Raising a lower bound a few Pauli strings at a time: 6 electrons in 6 orbitals of the cation C=C[NH+]=C with its C2–N bond stretched to 2.85 Å

The cation C₃H₆N⁺ (SMILES C=C[NH+]=C, with its heavy atoms numbered from the left), with its C2–N bond stretched from 1.39 to 2.85 Å. It lies in the xy plane. Bond lengths in Å: C1–C2 1.33; N–H8 1.03. We keep 6 electrons in 6 atom-centred combinations of RHF/cc-pVDZ orbitals, and freeze the other 24. They are 1 = sp(N→H8), 2 = s(H8), 3 = sp(N), 4 = pz(C1), 5 = pz(C2), 6 = p(C2).

We keep only the states in which each of the orbital pairs (1, 2), (3, 6) and (4, 5) holds one up and one down electron. Each electron is then a qubit, which is 0 in the first orbital of its pair and 1 in the second. Qubits 1, 2 and 3 are the pairs' up electrons, and 4, 5 and 6 their down electrons. Leaving out states can only raise the energy, so a lower bound for these qubits is not one for the whole active space. In Pauli strings, with rounded coefficients in millihartree and without its constant or any very small terms, H is defined as the average of this sum and its image under the exchange of qubits 1 ↔ 4, 2 ↔ 5 and 3 ↔ 6:
−853 X1 − 449 Z1 + 179 X2 − 708 Z2 − 324 X3 − 21 Z3 − 2 X1X2 − 13 X1Z2 + 6 Z1X2 + 96 Z1Z2 − 8 Z1Z3 + 19 X1X4 − 34 X1Z4 + 168 Z1Z4 − 2 X1X5 − 19 X1Z5 + 9 Z1X5 + 119 Z1Z5 − 8 Z1Z6 − 7 X2Z3 + 7 Z2X3 + 69 Z2Z3 + 4 X2X5 − 12 X2Z5 + 218 Z2Z5 − 9 X2Z6 + 9 Z2X6 + 84 Z2Z6 + 6 X3X6 + 142 Z3Z6

E₀ is the lowest eigenvalue of this H. Its energy is linear in the moments, the expectation values of Pauli strings. As H is real, we can take the state to be real, so that strings with an odd number of Y's have moment zero. We also average the state over the exchange, so that a string and its image have the same moment. Minimizing ⟨H⟩ over all values of the moments that meet a chosen set of necessary conditions is a semidefinite program, and gives a lower bound (the moment or sum-of-squares hierarchy, or bootstrap).

The conditions that we impose are:
- Box bounds: every moment is within ±1.
- The square O†O has ⟨O†O⟩ ≥ 0 for every real combination O of the operators in a chosen basis, so that their moment matrix ⟨A†B⟩ is positive semidefinite. The basis can hold 1 and any string on one or two qubits, times i if it has an odd number of Y's. Products follow from X² = Y² = Z² = 1, XY = iZ, YZ = iX and ZX = iY. A moment enters the program when it first appears in H or in a condition, so a larger basis can bring new unknowns. So we test a candidate on the known part of its matrix, leaving out the operators whose products with it are new moments.

This H is small enough to diagonalize, so we do that first. To make a trial state, we take the main kets of the exact lowest state, and optimize and round their amplitudes. This trial state, which we don't normalize, gives an upper bound. Its kets give the qubits in order, with Z = 1 on 0 and Z = −1 on 1.
ψ = 50|001000⟩ + 50|000001⟩ + 46|101000⟩ + 46|001100⟩ + 46|100001⟩ + 46|000101⟩ + 42|001001⟩ + 39|101001⟩ + 39|001101⟩ + 29|101100⟩ + 29|100101⟩ + 25|000000⟩ + 25|101101⟩ + 23|100000⟩ + 23|000100⟩ − 17|011000⟩ − 17|000011⟩ − 16|001010⟩ − 16|010001⟩ − 14|111000⟩ + 14|100100⟩ − 14|000111⟩ − 13|011100⟩ − 13|001110⟩ − 13|110001⟩ − 13|100011⟩ − 12|101010⟩ − 12|011001⟩ − 12|010101⟩ − 12|001011⟩ − 10|010000⟩ − 10|000010⟩ − 10|111001⟩ − 10|001111⟩ − 9|011101⟩ − 9|101011⟩ − 8|110000⟩ − 8|000110⟩ − 7|010100⟩ − 7|111100⟩ − 7|100010⟩ − 7|101110⟩ − 7|110101⟩ − 7|100111⟩ − 5|111101⟩ − 5|101111⟩ − 4|110100⟩ − 4|100110⟩
Its energy is U ≈ −1793.043. By the gap we mean U minus the lower bound, and by a gain or loss a rise or fall of the lower bound. We also use E₀ to judge our progress and decide when to stop.

We start with these operators in the basis:
Basis: 1
The bound is then −3604.

At each step we look for single operators or small groups that would rule out the current minimizer, and shortlist them, mainly by cheap estimates that use ψ. We try each candidate by solving again, and keep the one that raises the bound most per operator. Those that we show or work through are picked afterwards: the winner, and a sample that favours large gains and violations. Choices are made before rounding, and ties or very near ties are broken arbitrarily. Gains, losses and computed bounds follow from the rounded gaps, so a very small gain or loss shows as zero. Moments, matrix entries, weights and other diagnostics are each rounded from unrounded values, so they can disagree in the last digits, or show as zero when small. Numbers are computed in floating point unless they are called proved. Proved bounds are rounded outwards, and the windows between them come from the printed numbers. By the minimizer we mean the optimal moments, taken near their analytic centre if they aren't unique.

The dual solution is a certificate: it writes ⟨H⟩ as the bound plus nonnegative terms, such as weighted squares. A term's slack is its value in ψ, so the slacks add up to the gap and show where the bound, or ψ, falls short. In a tight certificate, an operator's square can therefore have a large weight only if the operator nearly annihilates ψ. A certificate's split into squares isn't unique, so squares that we quote in different places can come from different splits. In tables, O combines the new operators, and perhaps some already in the basis, so that its square has a negative average at the minimizer.

Step 1. The gap is 1811. We try 12 candidates, and show 7.
Terms with most slack, taking at most one from each block: 218(1 + ⟨Z2Z5⟩) has 373; 449(1 − ⟨Z1⟩) has 343.
The off-diagonal moments that lower the minimizer's energy most, relative to ψ, are ⟨X2⟩ = −1 (−0.49 in ψ; coefficient 179 in ⟨H⟩, counting every term with this moment).
add | O | ⟨O†O⟩ | in ψ | gain
Z1, Z5 | Z1 + Z5 − 1 | −3.0 | 1.2 | 238
Z1, Z1Z2 | Z1 − Z1Z2 − 1 | −3.0 | 1.2 | 192
Z1, Z1Z4, Z1Z5 | Z1 − Z1Z4 − Z1Z5 − 1 | −8.0 | 1.9 | 623
Z2, Z4 | Z2 + Z4 − 1 | −3.0 | 1.2 | 238
Z2, Z2Z4 | Z2 − Z2Z4 − 1 | −3.0 | 1.2 | 238
Z4, Z2Z4 | Z4 − Z2Z4 − 1 | −3.0 | 1.2 | 238
Z5, Z2Z5, Z5Z6 | Z5 − Z2Z5 − Z5Z6 − 1 | −8.0 | 1.7 | 478
We keep Z1, Z1Z4 and Z1Z5. To see why Z1 and Z1Z5 go together, note that Z1|001000⟩ = Z1Z5|001000⟩. So this ket of ψ is annihilated by Z1 − Z1Z5. Its square averages to 0.29 in ψ, against 1.0 for Z1 alone. The new certificate has Z1 in the square of Z1 − 0.82 Z1Z5 − 0.25 Z1Z4 − 0.27, with weight 432.

Step 2. The gap is 1188. We try 29 candidates, and show 10.
Terms with most slack: 218(1 + ⟨Z2Z5⟩) has 373; the square of Z1 − 0.66 Z1Z5 − 0.48 Z1Z4 − 0.5 with weight 304 has 157; 142(1 + ⟨Z3Z6⟩) has 92.
(a) The minimizer has ⟨X2Z5⟩ = 1 (−0.49 in ψ; coefficient −12 in ⟨H⟩), ⟨X2⟩ = −1 (−0.49 in ψ; coefficient 179 in ⟨H⟩) and ⟨Z2⟩ = 1.00. For O = Z1 + Z1X2 − Z1Z5,
⟨O†O⟩ = 3 + 2⟨X2⟩ − 2⟨Z2⟩ − 2⟨X2Z5⟩ = 3.00 − 2.00 − 2.00 − 2.00 = −3.00, against 1.3 in ψ.
Adding Z1X2 would constrain ⟨X2⟩, ⟨X2Z5⟩, ⟨Z1X5⟩ and ⟨Z1X2⟩, whose box-bound terms have slack 91 + 18 + 8 + 5 = 122. It gains 34.
(b) The minimizer has ⟨Z2Z5⟩ = −1 (0.71 in ψ). For O = Z1 − Z1Z2 − Z1Z5,
⟨O†O⟩ = 3 − 4⟨Z2⟩ + 2⟨Z2Z5⟩ = 3.00 − 4.00 − 2.00 = −3.00, against 1.0 in ψ.
Adding Z1Z2 would constrain ⟨Z2Z5⟩, whose box-bound term has slack 373. It gains 386.
Gains from other candidates: X1 → 167; Z1X3 → 18; Z1Z3 → 63; iY1Z4 → 48; Z1X5 → 159; Z1Z6 → 63; Z2Z5 and Z2Z6 → 142; Z4Z6 → 10.
We keep Z1Z2. Note that Z1Z2|001000⟩ = Z1|001000⟩. So this ket of ψ is annihilated by Z1Z2 − Z1. Its square averages to 0.29 in ψ, against 1.0 for Z1Z2 alone. The new certificate has Z1Z2 in the square of Z1 − 0.66 Z1Z2 − 0.62 Z1Z5 − 0.17 Z1Z4 + …, with weight 270.

Step 3. The gap is 802. We try 29 candidates, and show 11.
(a) The minimizer has ⟨Z1Z2⟩ = 0.96 (0.19 in ψ) and ⟨X1⟩ = 1. For O = X1 + Z1Z2 − 1.4,
⟨O†O⟩ = 3.96 − 2.8⟨X1⟩ − 2.8⟨Z1Z2⟩ = 3.96 − 2.80 − 2.69 = −1.53, against 0.75 in ψ.
Adding X1 would constrain ⟨X1⟩, whose box-bound term has slack 39. It gains 196.
(b) For O = Z1Z4 − 0.7 iZ1Y4 − 0.7 Z1Z5,
⟨O†O⟩ = 1.98 − 1.4⟨X1⟩ − 1.4⟨Z1Z2⟩ = 1.98 − 1.40 − 1.34 = −0.76, against 0.37 in ψ.
Adding iZ1Y4 would constrain ⟨X1⟩, whose box-bound term has slack 39. It gains 196.
Gains from other candidates: X4 → 31; iY4 → 31; Z1X2 → 67; Z1Z3 → 99; Z1Z3, Z1X5 and Z1Z6 → 258; iZ1Y5 → 130; Z1Z6 → 99; Z2Z3, Z2Z6 and Z3Z6 → 154; Z2Z6 → 15.
We keep X1. Note that X1|101000⟩ = |001000⟩. These kets have amplitudes 46 and 50 in ψ, so they cancel in X1 − 0.92. Its square averages to 0.090 in ψ, against 1.0 for X1 alone. The new certificate has X1 in the square of X1 + 0.44 Z1 − 0.2 Z1Z4 − 1.05 + …, with weight 408, and its cross terms with X1 supply all of the coefficient −853 of ⟨X1⟩ in ⟨H⟩.

Step 4. The gap is 606. We try 29 candidates, and show 10.
(a) The minimizer has ⟨X2⟩ = −1 (−0.49 in ψ; coefficient 179 in ⟨H⟩) and ⟨Z2⟩ = 0.76. For O = Z1Z2 + 0.8 iZ1Y2 − 0.6 Z1,
⟨O†O⟩ = 2 + 1.6⟨X2⟩ − 1.2⟨Z2⟩ = 2.00 − 1.60 − 0.91 = −0.51, against 0.19 in ψ.
Adding iZ1Y2 would bring in the new moment ⟨Y1Y2⟩, and constrain ⟨X2⟩, whose box-bound term has slack 91. It gains 120.
(b) The minimizer has ⟨Z3⟩ = 1 (−0.14 in ψ), ⟨Z2Z3⟩ = −1 (−0.13 in ψ), ⟨Z2Z6⟩ = −1 (−0.14 in ψ) and ⟨Z2Z5⟩ = 0.14. For O = Z1Z6 − 0.9 Z1 + 0.7 Z1Z2 + 0.7 Z1Z5,
⟨O†O⟩ = 2.79 − 1.8⟨Z3⟩ + 1.4⟨Z2Z6⟩ + 1.4⟨Z2Z3⟩ − 2.52⟨Z2⟩ + 0.98⟨Z2Z5⟩ = 2.79 − 1.80 − 1.40 − 1.40 − 1.92 + 0.14 = −3.59, against 1.2 in ψ.
Adding Z1Z6 would constrain ⟨Z2Z6⟩, ⟨Z2Z3⟩, ⟨Z3⟩, ⟨Z1Z6⟩ and ⟨Z1Z3⟩, whose box-bound terms have slack 72 + 60 + 24 + 8 + 8 = 172. It gains 84.
Gains from other candidates: Z2, Z3 and Z6 → 173; X4 → 49; Z1Z3 → 84; Z1X4 → 32; X1X5 → 3; iZ1Y5 → 120; Z1X6 → 27; Z2X4 → 11.
We keep iZ1Y2. The new certificate has iZ1Y2 in the square of Z1 − 0.84 Z1Z2 − 0.54 Z1Z5 − 0.45 iZ1Y2 + …, with weight 234, and its cross terms with iZ1Y2 supply all of the coefficient 179 of ⟨X2⟩ in ⟨H⟩.

Step 5. The gap is 486. We try 29 candidates, and show 7.
Terms with most slack: 142(1 + ⟨Z3Z6⟩) has 92; 84(1 + ⟨Z2Z6⟩) has 72; 69(1 + ⟨Z2Z3⟩) has 60.
Off the diagonal, the energy is lowered most by ⟨X1X4⟩ = −1 (0.93 in ψ; coefficient 19 in ⟨H⟩), ⟨X3⟩ = 1 (0.91 in ψ; coefficient −324 in ⟨H⟩) and ⟨X1Z4⟩ = 1 (0.27 in ψ; coefficient −34 in ⟨H⟩).
add | O | ⟨O†O⟩ | in ψ | gain
Z2, Z3, Z6 | Z3 + Z6 + 0.9 Z2 − 0.9 | −6.7 | 1.6 | 179
Z1Z3 | Z1Z3 − 0.9 Z1 + 0.7 Z1Z2 + 0.7 Z1Z5 | −3.4 | 1.2 | 90
Z1Z3, Z1X5, Z1Z6 | Z1Z3 − Z1X5 + Z1Z6 − 1 | −8.0 | 2.9 | 225
Z1Z3, Z1Z6 | Z1Z3 + Z1Z6 − 0.9 Z1 + 0.9 Z1Z2 | −6.7 | 1.6 | 181
X1Z4 | X1Z4 + 0.9 X1 − 1.5 | −1.1 | 1.1 | 26
Z1X4 | Z1X4 − 0.5 Z1Z2 − 0.5 Z1Z5 − 0.5 | −1.0 | 0.38 | 34
Z1Z6 | Z1Z6 − 0.9 Z1 + 0.7 Z1Z2 + 0.7 Z1Z5 | −3.4 | 1.2 | 93
We keep Z1Z6. The new certificate has Z1Z6 in the square of Z1Z6 + 0.78 Z1Z2 + 0.64 Z1Z5 + 0.37 iZ1Y2 + …, with weight 54.

Step 6. The gap is 393. We try 30 candidates, and show 9.
(a) The minimizer has ⟨Z2X6⟩ = −1 (0.78 in ψ; coefficient 9 in ⟨H⟩), ⟨Z2⟩ = 0.85 and ⟨X3⟩ = 1. For O = Z1 − Z1Z2 − Z1X6,
⟨O†O⟩ = 3 − 2⟨Z2⟩ − 2⟨X3⟩ + 2⟨Z2X6⟩ = 3.00 − 1.70 − 2.00 − 2.00 = −2.70, against 1.0 in ψ.
Adding Z1X6 would bring in the new moments ⟨Z1X3⟩ and ⟨Z1X6⟩, and constrain ⟨X3⟩, ⟨Z2X6⟩ and ⟨Z2X3⟩, whose box-bound terms have slack 30 + 16 + 12 = 58. It gains 91.
(b) The minimizer has ⟨X2Z5⟩ = 1 (−0.49 in ψ; coefficient −12 in ⟨H⟩), ⟨X2Z6⟩ = 1 (0.04 in ψ; coefficient −9 in ⟨H⟩) and ⟨Z2Z3⟩ = −0.91 (−0.13 in ψ). For O = Z1X2 − Z1Z5 − Z1Z6,
⟨O†O⟩ = 3 − 2⟨X2Z5⟩ − 2⟨X2Z6⟩ + 2⟨Z2Z3⟩ = 3.00 − 2.00 − 2.00 − 1.82 = −2.82, against 3.6 in ψ.
Adding Z1X2 would constrain ⟨X2Z5⟩, ⟨X2Z6⟩, ⟨Z1X5⟩ and ⟨Z1X2⟩, whose box-bound terms have slack 18 + 9 + 8 + 5 = 40. It gains 33.
Gains from other candidates: iY1 → 32; Z3 and Z6 → 71; Z1X3 → 29; Z1Z3 → 88; Z1X5 → 34; iZ1Y6 → 83; X2Z5 → 5.
We keep Z1X6. Note that Z1X6|001001⟩ = Z1|001000⟩. These kets have amplitudes 42 and 50 in ψ, so they cancel in Z1X6 − 0.84 Z1. Its square averages to 0.18 in ψ, against 1.0 for Z1X6 alone. The new certificate has Z1X6 in the square of Z1 − 0.93 Z1X6 + 0.25 Z1Z6 − 0.03 Z1Z2 + …, with weight 174, and its cross terms with Z1X6 supply all of the coefficient −324 of ⟨X3⟩ in ⟨H⟩.

Step 7. The gap is 302. We try 31 candidates, and show 9.
Terms with most slack: 142(1 + ⟨Z3Z6⟩) has 92; the square of Z1Z2 − 0.85 Z1 + 0.8 Z1Z5 + 0.62 iZ1Y2 + … with weight 111 has 47.
(a) The minimizer has ⟨X1X4⟩ = −1 (0.93 in ψ; coefficient 19 in ⟨H⟩) and ⟨X1⟩ = 0.95. For O = X1 + X4 − 1,
⟨O†O⟩ = 3 + 2⟨X1X4⟩ − 4⟨X1⟩ = 3.00 − 2.00 − 3.80 = −2.80, against 1.0 in ψ.
Adding X4 would bring in 4 new moments, and constrain ⟨X1X4⟩ and ⟨X1Z4⟩, whose box-bound terms have slack 37 + 25 = 62. It gains 50.
(b) The minimizer has ⟨Z3Z6⟩ = −1 (−0.35 in ψ) and ⟨X3⟩ = 0.96. For O = X3 − 0.7 iY3Z6 − 0.7,
⟨O†O⟩ = 1.98 + 1.4⟨Z3Z6⟩ − 1.4⟨X3⟩ = 1.98 − 1.40 − 1.34 = −0.76, against 0.21 in ψ.
Adding X3 and iY3Z6 would bring in 8 new moments, and constrain ⟨Z3Z6⟩, whose box-bound term has slack 92. They gain 81, though neither helps alone.
Gains from other candidates: Z1X2 → 37; Z1X2, Z1Z3 and Z1X5 → 76; X1X4 → 36; iY1X4 → 43; Y1Y4 and iY1Z4 → 62; iY1Z4 → 24; Z1X5 → 41.
We keep X4. Note that X4|001100⟩ = |001000⟩. These kets have amplitudes 46 and 50 in ψ, so they cancel in X4 − 0.92. Its square averages to 0.090 in ψ, against 1.0 for X4 alone. The new certificate has X4 in the square of X4 − 0.31 Z1 + 0.18 X1 − 1.01 + …, with weight 54, and its cross terms with X4 supply all of the coefficient 19 of ⟨X1X4⟩ in ⟨H⟩.

Step 8. The gap is 252.0. We try 30 candidates, and show 9.
Off the diagonal, the energy is lowered most by ⟨X2⟩ = −0.63 (−0.49 in ψ; coefficient 179 in ⟨H⟩), ⟨X3⟩ = 0.97 (0.91 in ψ; coefficient −324 in ⟨H⟩), ⟨X2Z5⟩ = 1 (−0.49 in ψ; coefficient −12 in ⟨H⟩) and ⟨X3X6⟩ = −1 (0.96 in ψ; coefficient 6 in ⟨H⟩).
add | O | ⟨O†O⟩ | in ψ | gain
X3, iY3Z6 | X3 − 0.7 iY3Z6 − 0.7 | −0.77 | 0.21 | 81.8
X5 | X5 + 0.9 Z1 − 0.9 X4 | −2.0 | 2.8 | 9.8
X6, iZ3Y6 | X6 − 0.7 iZ3Y6 − 0.7 | −0.77 | 0.21 | 81.5
X1X2 | X1 + X1X2 − 1.1 | −2.3 | 1.2 | 3.4
iY1X2 | iY1X2 − 0.9 X1 − 0.8 Z1 + 0.7 X4 | −2.1 | 2.0 | 13.4
iY1Z2 | iY1Z2 − 0.9 iZ1Y2 − 0.9 Z1Z2 | −1.9 | 0.95 | 14.3
Z1X2 | Z1X2 − 0.9 Z1Z5 − 0.9 Z1Z6 | −2.3 | 3.2 | 36.0
Z1X5 | Z1X5 − 0.6 Z1Z2 + 0.6 Z1Z4 + 0.6 | −1.9 | 2.0 | 40.2
iY1X6 | Z1X6 − 0.8 iY1X6 − 0.5 X4 | −0.19 | 0.11 | 9.2
We keep X3 and iY3Z6.

Step 9. The gap is 170.2. We try 29 candidates, and show 7.
Terms with most slack: the square of Z1Z2 + 0.79 Z1Z5 − 0.72 Z1 + 0.61 Z1Z6 + … with weight 90 has 57; 12(1 − ⟨X2Z5⟩) has 18; 6.0(1 + ⟨X3X6⟩) has 12.
(a) The minimizer has ⟨X2Z5⟩ = 1 (−0.49 in ψ; coefficient −12 in ⟨H⟩), ⟨Z1X2⟩ = −1 (−0.13 in ψ; coefficient 6 in ⟨H⟩), ⟨Z1X5⟩ = −1 (−0.15 in ψ; coefficient 9 in ⟨H⟩), ⟨Z1Z2⟩ = 0.21, ⟨Z1Z4⟩ = −0.12 and ⟨Z1Z5⟩ = 0.17. For O = Z1X5 − 0.6 Z1Z2 + 0.6 Z1Z4 + 0.6,
⟨O†O⟩ = 2.08 − 1.2⟨X2Z5⟩ + 1.2⟨Z1X2⟩ + 1.2⟨Z1X5⟩ − 0.72⟨Z1Z5⟩ − 0.72⟨Z1Z2⟩ + 0.72⟨Z1Z4⟩ = 2.08 (diagonal) − 3.96 (cross terms) = −1.88, against 2.0 in ψ.
Adding Z1X5 would bring in the new moments ⟨X2X3⟩, ⟨X1X2Z4⟩ and ⟨Z1X3X5⟩, and constrain ⟨X2Z5⟩, ⟨Z1X5⟩, ⟨X2Z3⟩ and ⟨Z1X2⟩, whose box-bound terms have slack 18 + 8 + 7 + 5 = 38. It gains 38.8.
(b) The minimizer has ⟨Z3⟩ = −0.57 (−0.14 in ψ) and ⟨Z3Z6⟩ = −0.57. For O = X3 − iY3 − iY3Z6,
⟨O†O⟩ = 3 + 4⟨Z3⟩ + 2⟨Z3Z6⟩ = 3.00 − 2.28 − 1.14 = −0.42, against 1.7 in ψ.
Adding iY3 would bring in the new moment ⟨Z1Y2Y3⟩. It gains 35.3.
Gains from other candidates: Z1X2 → 34.5; iY1Z5 → 9.7; iX2Y4 → 8.6; X2Z4 → 9.3; iY3Z5 → 28.7.
We keep Z1X5. The new certificate has Z1X5 in the square of Z1 − 0.92 Z1Z5 − 0.49 Z1Z2 + 0.42 Z1X5 + …, with weight 30, and its cross terms with Z1X5 supply all of the coefficient −12 of ⟨X2Z5⟩ in ⟨H⟩.

Step 10. The gap is 131.4. We try 30 candidates, and show 10.
Off the diagonal, the energy is lowered most by ⟨X2⟩ = −0.58 (−0.49 in ψ; coefficient 179 in ⟨H⟩), ⟨X3X6⟩ = −1 (0.96 in ψ; coefficient 6 in ⟨H⟩), ⟨X1Z4⟩ = 0.60 (0.27 in ψ; coefficient −34 in ⟨H⟩) and ⟨X2Z6⟩ = 1 (0.04 in ψ; coefficient −9 in ⟨H⟩).
add | O | ⟨O†O⟩ | in ψ | gain
iY1 | iY1 − Z1X5 − 0.9 Z1X6 | −2.1 | 1.4 | 22.7
X2 | X2 − X4 + 0.9 X3 | −2.1 | 1.4 | 6.8
iY3 | X3 − 0.8 iY3Z6 − 0.7 iY3 − 0.6 | −0.89 | 0.47 | 36.9
X5 | X1 − 0.9 X5 − 0.9 | −1.8 | 0.94 | 6.1
iY1X2 | iY1X2 − 0.9 Z1 + 0.8 iZ1Y2 + 0.7 Z1Z2 | −2.1 | 0.85 | 9.0
iY1X3, iY1X6 | iY1X3 + iY1X6 − 0.9 Z1 | −1.9 | 1.6 | 16.8
iX1Y4 | X4 + 0.5 iX1Y4 − 0.8 | −0.21 | 0.091 | 10.4
X1Z4, Z4Z5 | X1Z4 − 0.9 Z4Z5 + 0.8 X1 − 0.9 | −0.85 | 0.28 | 13.9
iY3X5 | X3 + 0.8 iY3X5 − 0.6 | −0.57 | 0.84 | 7.3
X3X6 | X3X6 − 0.9 X3 + 1 | −2.1 | 1.5 | 13.5
We keep iY3. The new certificate has iY3 in the square of X3 − 0.41 iY3Z6 − 0.18 iY3 − 0.9, with weight 173.

Step 11. The gap is 94.5. We try 30 candidates, and show 7.
Off the diagonal, the energy is lowered most by ⟨X2⟩ = −0.61 (−0.49 in ψ; coefficient 179 in ⟨H⟩), ⟨X1Z4⟩ = 0.62 (0.27 in ψ; coefficient −34 in ⟨H⟩), ⟨X3X6⟩ = −1 (0.96 in ψ; coefficient 6 in ⟨H⟩) and ⟨X2Z6⟩ = 1 (0.04 in ψ; coefficient −9 in ⟨H⟩).
add | O | ⟨O†O⟩ | in ψ | gain
iY1 | iY1 − Z1X5 − 0.9 Z1X6 | −2.2 | 1.4 | 25.3
iY1, Z1X2 | iY1 − 0.9 Z1X2 − 0.9 Z1X5 − 0.8 Z1 | −5.2 | 2.2 | 40.1
iY1, Z1X2, Z1X4 | Z1X2 + Z1X5 + 0.9 Z1 − 0.7 iY1 − 0.7 Z1X4 | −7.6 | 3.4 | 40.3
X2 | X1 − X2 − 0.9 X3 | −2.2 | 1.4 | 6.4
Z1X3 | Z1 − Z1X3 − Z1X6 | −2.6 | 1.3 | 10.1
X1Z4 | X4 + 0.7 X1Z4 − 1.2 | −0.34 | 0.18 | 12.8
X3X6 | X3 − X3X6 − 1 | −2.6 | 1.3 | 11.6
We keep iY1.

Step 12. The gap is 69.2. We try 30 candidates, and show 9.
Off the diagonal, the energy is lowered most by ⟨X2⟩ = −0.58 (−0.49 in ψ; coefficient 179 in ⟨H⟩), ⟨X3X6⟩ = −1 (0.96 in ψ; coefficient 6 in ⟨H⟩), ⟨X2Z6⟩ = 1 (0.04 in ψ; coefficient −9 in ⟨H⟩) and ⟨X2X5⟩ = −1 (0.14 in ψ; coefficient 4 in ⟨H⟩).
add | O | ⟨O†O⟩ | in ψ | gain
X6 | X3 + X6 − 1 | −2.6 | 1.3 | 9.8
iY1X2 | Z1 − 0.9 iY1 − 0.9 iY1X2 | −1.8 | 0.95 | 3.6
Z1X2 | iY1 − 0.9 Z1 − 0.9 Z1X2 | −1.8 | 0.95 | 14.8
X1X3, X1X6 | X1 − X1X3 − X1X6 | −2.6 | 1.3 | 9.8
X1X3, X1X6, X3X6 | X1X3 + X1X6 − X3X6 − 1 | −6.8 | 0.92 | 11.6
Z1X3 | Z1 − Z1X3 − Z1X6 | −2.6 | 1.3 | 10.2
Z1Z3 | Z1X5 − 0.9 Z1Z3 + 0.5 Z1Z4 + 0.3 | −0.43 | 1.9 | 17.1
Y1Y4 | Z1Z4 + 0.8 Y1Y4 + 0.8 Z1X5 + 0.5 Z1X6 − 0.4 Z1Z5 | −0.28 | 0.39 | 1.4
X3X5 | X3X5 + 0.9 iY3 + 0.4 X3 | −0.20 | 1.6 | 1.4
We keep Z1Z3.

Steps 13 to 18, showing only what we keep:
step | gap | add | O | ⟨O†O⟩ | in ψ | gain
13 | 52.1 | X3X6 | X3 − X3X6 − 1 | −2.6 | 1.3 | 11.9
14 | 40.2 | Z1X2 | iY1 − 0.9 Z1X2 − 0.8 Z1 | −1.6 | 1.1 | 9.8
15 | 30.4 | iZ1Y6 | Z1Z6 − 0.8 iZ1Y6 + 0.7 Z1Z2 − 0.5 iY1 − 0.5 Z1X2 | −0.51 | 0.27 | 9.2
16 | 21.22 | X3Z6 | X3 − 0.44 iY3Z6 − 0.4 X3X6 − 0.24 iY3 + 0.24 X3Z6 − 0.4 | −0.038 | 0.014 | 1.05
17 | 20.17 | iZ1Y5 | Z1X5 + 0.8 iZ1Y5 + 0.7 Z1X6 + 0.5 Z1X2 + 0.3 Z1Z5 | −0.25 | 0.24 | 0.50
18 | 19.67 | iY4 | X4 + 0.3 iY4 − 0.2 Z1Z4 + 0.2 Z1Z5 + 0.1 Z1X2 − 1 | −0.029 | 0.034 | 0.33

Step 19. The gap is 19.34. We try 48 candidates, and show 5.
Terms with most slack: the square of Z1 − 0.67 Z1Z2 − 0.66 Z1Z5 − 0.24 iZ1Y2 + … with weight 241 has 15.5.
Off the diagonal, the energy is lowered most by ⟨Z2X3⟩ = 0.56 (0.78 in ψ; coefficient 7 in ⟨H⟩), ⟨X2X5⟩ = −0.15 (0.14 in ψ; coefficient 4 in ⟨H⟩) and ⟨X1Z4⟩ = 0.298 (0.272 in ψ; coefficient −34 in ⟨H⟩).
Gains from some candidates: Z2Z3 and Z3X6 → 0.17; Y2Y5 → 0.23; X3X5, X3Z5 and X5X6 → 0.07; X3Z5 and Z5X6 → 0.07; Z3Z5 → 0.07.
A larger group can help where its members can't. So when progress is slow, we may also add many of a block's operators at once, and repeatedly drop those that the certificate needs least. Of the groups along the way that are small enough for one step (never over 14) and keep over 15% of the gain that the pruning starts with, we take the one that gains most per operator. Blocks that lack fewer than four operators are left out. A dash means that the operators added gain too little to be worth pruning, or that pruning left no such group. The pruning starts from only 40 of the missing operators.
missing operators | gain from all | group left by pruning | its gain | per operator
132 | 17.45 | Z2, Z5, Z2Z5 | 15.02 | 5.01
We keep Z2, Z5 and Z2Z5.

Steps 20 to 22, showing only what we keep:
step | gap | add | O | ⟨O†O⟩ | in ψ | gain
20 | 4.32 | Z2X5 | Z2 − 0.9 Z2Z5 + 0.5 Z5 + 0.3 Z2X5 − 0.5 | −0.016 | 0.010 | 1.45
21 | 2.872 | X5 | X3 − 0.8 Z5 + 0.5 X5 − 0.4 iY3Z6 − 0.2 iY3 | −0.027 | 0.032 | 0.255
22 | 2.617 | Z6 | X3Z6 + 0.9 Z5 − 0.9 Z6 − 0.7 X5 − 0.3 iY3 − 1 | −0.14 | 0.10 | 0.260

At step 17 we also tried adding many operators at once and pruning them, but got no better small group. With 27 operators added, the bound is −1795.400 and the gap is 2.357. We stop here, because little is left to gain in this way.

Putting every allowed operator into the basis would leave a gap of 1.892.

The sum-of-squares certificate for the conditions that we chose, rounded to rational numbers and verified in exact arithmetic, proves E₀ ≥ −1795.401. These are some of its main squares:
weight | operator | slack
413 | X1 + 0.28 Z1 − 0.2 Z1Z4 − 1.03 + … | 0.16
144 | Z1Z6 − 0.93 iZ1Y6 + 0.4 Z1Z3 − 0.3 Z1 + … | 0.31
85 | iZ1Y5 + 0.89 Z1X5 + 0.48 Z1Z5 + 0.16 Z1Z2 + … | 0.53
56 | iZ1Y2 + 0.85 Z1X2 + 0.53 Z1Z2 + 0.23 Z5 + … | 0.44
42 | Z2 + 0.98 Z5 − 0.95 Z2Z5 − 1.09 + … | 0.80
21 | X3 − 0.46 iY3Z6 + 0.4 X3Z6 − 0.49 + … | 0.06

With the trial state, we have proved −1795.401 ≤ E₀ ≤ −1793.042, a window of 2.359. Our earlier diagonalization gave E₀ ≈ −1794.935, so the lower bound is off by 0.466 and the upper by 1.893.